The transverse-field Ising model on a trivalent cage of 2 triangles and 6 pentagons, at Γ = 0.5

With Pauli matrices on 12 sites, H = C − Γ Σ Xᵢ and C = Σ J ZᵢZⱼ over 18 bonds:
J = 2 on 1–6, 2–8, 3–4
J = 1 on 4–9, 5–6, 5–11, 7–8, 7–12, 9–10
J = −1 on 1–2, 1–3, 2–3, 4–5, 6–7, 8–9, 10–11, 10–12, 11–12
Bound the lowest energy E₀.

Bounds are rounded outwards (lower ones down, upper ones up), and the values g(b) are rounded down before they are summed. Errors come from the printed bounds.

C is least, −15, in 4 configurations, such as {1,2,3,5,7,9} down, which frustrates 4–5, 6–7, 8–9. So −15 − 12×0.5 = −21 ≤ E₀ ≤ −15. Give each site half of its bonds' energy, of size at most ½Σ|J|. Xᵢ anticommutes with that, so E₀ ≥ −6×√(0.5² + 1.5²) − 6×√(0.5² + 2²) ≥ −21.857. That ignores frustration. Sharing out only 0.3C, and bounding the rest by C's minimum, E₀ ≥ −0.7×15 − 6×√(0.5² + 0.45²) − 6×√(0.5² + 0.6²) ≥ −19.223.

No off-diagonal element is positive, so E₀ ≥ min Hψ/ψ over configurations, for any ψ > 0 (Barta). Take ψ = r^(C/2) with r = 0.58. If flipping site i raises C by 2bᵢ, then Hψ/ψ = Σ g(bᵢ) with g(b) = −b/2 − 0.5×0.58ᵇ, which is at least −2.057 at b = 4, −1.598 at 3, −1.169 at 2, −0.79 at 1, −0.5 at 0, −0.363 at −1, −0.487 at −2, −1.063 at −3, −2.419 at −4. The worst configuration at each value of C:
C | configurations | down spins of the worst | Hψ/ψ
−15 | 4 | {1,2,3,5,7,9} | 3g(4) + 3g(3) + 3g(2) + 3g(1) ≥ −16.842
−13 | 36 | {1,2,3,5,7} | 4g(4) + 2g(3) + g(2) + 3g(1) + g(0) + g(−1) ≥ −15.826
−11 | 96 | {1…5,7,9} | 2g(4) + 4g(3) + 2g(2) + g(1) + g(0) + g(−1) + g(−2) ≥ −14.984
−9 | 148 | {1,2,3,5,7,9,10} | 3g(4) + 3g(2) + 4g(1) + g(−1) + g(−3) ≥ −14.264
−7 | 252 | {1,2,5,7,9} | 3g(3) + 4g(2) + 3g(1) + g(−2) + g(−4) ≥ −14.746
−5 | 372 | {1,2,5,7} | g(4) + 2g(3) + 3g(2) + 3g(1) + g(−1) + 2g(−4) ≥ −16.331
−3 | 472 | {1,2,5} | g(4) + g(3) + 3g(2) + 3g(1) + 2g(−1) + 2g(−4) ≥ −15.096
−1 | 612 | {1,2,5,6,7} | g(4) + 3g(3) + g(2) + g(1) + 2g(−1) + 2g(−2) + 2g(−4) ≥ −15.348
1 | 636 | {1,4,5,6} | g(4) + g(3) + g(2) + 4g(1) + 2g(−2) + g(−3) + 2g(−4) ≥ −14.859
3 | 556 | {1,2,5,7,8} | 2g(3) + 2g(2) + 2g(1) + g(−1) + g(−2) + g(−3) + 3g(−4) ≥ −16.284
5 | 432 | {1,2,5,6} | g(3) + 2g(2) + 2g(1) + 2g(−1) + g(−2) + g(−3) + 3g(−4) ≥ −15.049
7 | 252 | {2,5,7,8} | 2g(3) + 2g(1) + g(−1) + 3g(−2) + g(−3) + 3g(−4) ≥ −14.92
9 | 132 | {1,4,5,6,9,10} | 2g(2) + 2g(1) + g(−1) + g(−2) + 3g(−3) + 3g(−4) ≥ −15.214
11 | 60 | {1,3,4,9,10} | 2g(2) + 3g(−1) + g(−2) + 3g(−3) + 3g(−4) ≥ −14.36
13 | 24 | {1,3,4,5,6,9,10} | 2g(1) + g(−1) + 3g(−2) + 3g(−3) + 3g(−4) ≥ −13.85
15 | 12 | {3,4,9,10} | 3g(−1) + 3g(−2) + 3g(−3) + 3g(−4) ≥ −12.996
So Barta's bound is E₀ ≥ −16.842.

The eigenvector certifies −15.80117 ≤ E₀ ≤ −15.80116. It has mean X ≈ 0.27, and weight ≈ 0.74 on the 4 minima of C. Optimized Barta and Rayleigh bounds, with sizes counted after symmetry, and errors from that upper end relative to the 0.80116 that it gains below −15:
  log ψ ∝ C (1 parameter): −16.809 (126%) and −15.288 (64%)
  a weight per bond (6 parameters): −16.345 (68%) and −15.628 (22%)
  + ZᵢZⱼ at distance 2 (16 parameters, 0.1 s): −15.973 (21%) and −15.770 (3.9%)
  + all ZᵢZⱼ (22 parameters): −15.973 (21%) and −15.770 (3.9%)
  + any function of each bᵢ (26 parameters, 0.1 s): −15.858 (7.1%) and −15.7967 (0.56%)
Minimizing ⟨H⟩ subject only to ⟨O†O⟩ ≥ 0 needs no enumeration. It gives −16.834 (129%; 70 moments) with O spanned by 1 and single Paulis, −16.834 (129%; 169 moments) with bond ZZ too and −16.564 (95.2%; 1231 moments, 0.8 s) with all bond strings.

The two simple lower bounds at other fields, each retuned, with wC shared out among the sites and the rest bounded by C's minimum:
Γ | w | anticommutation ≥ | r | Barta ≥ | E₀ ≤
0.25 | 0.15 | −17.12 | 0.48 | −15.66 | −15.19
1 | 0.6 | −23.45 | 0.687 | −20.12 | −18.41
3 | 1 | −41.76 | 0.8537 | −39.63 | −38.33
10 | 1 | −121.86 | 0.9515 | −121.14 | −120.68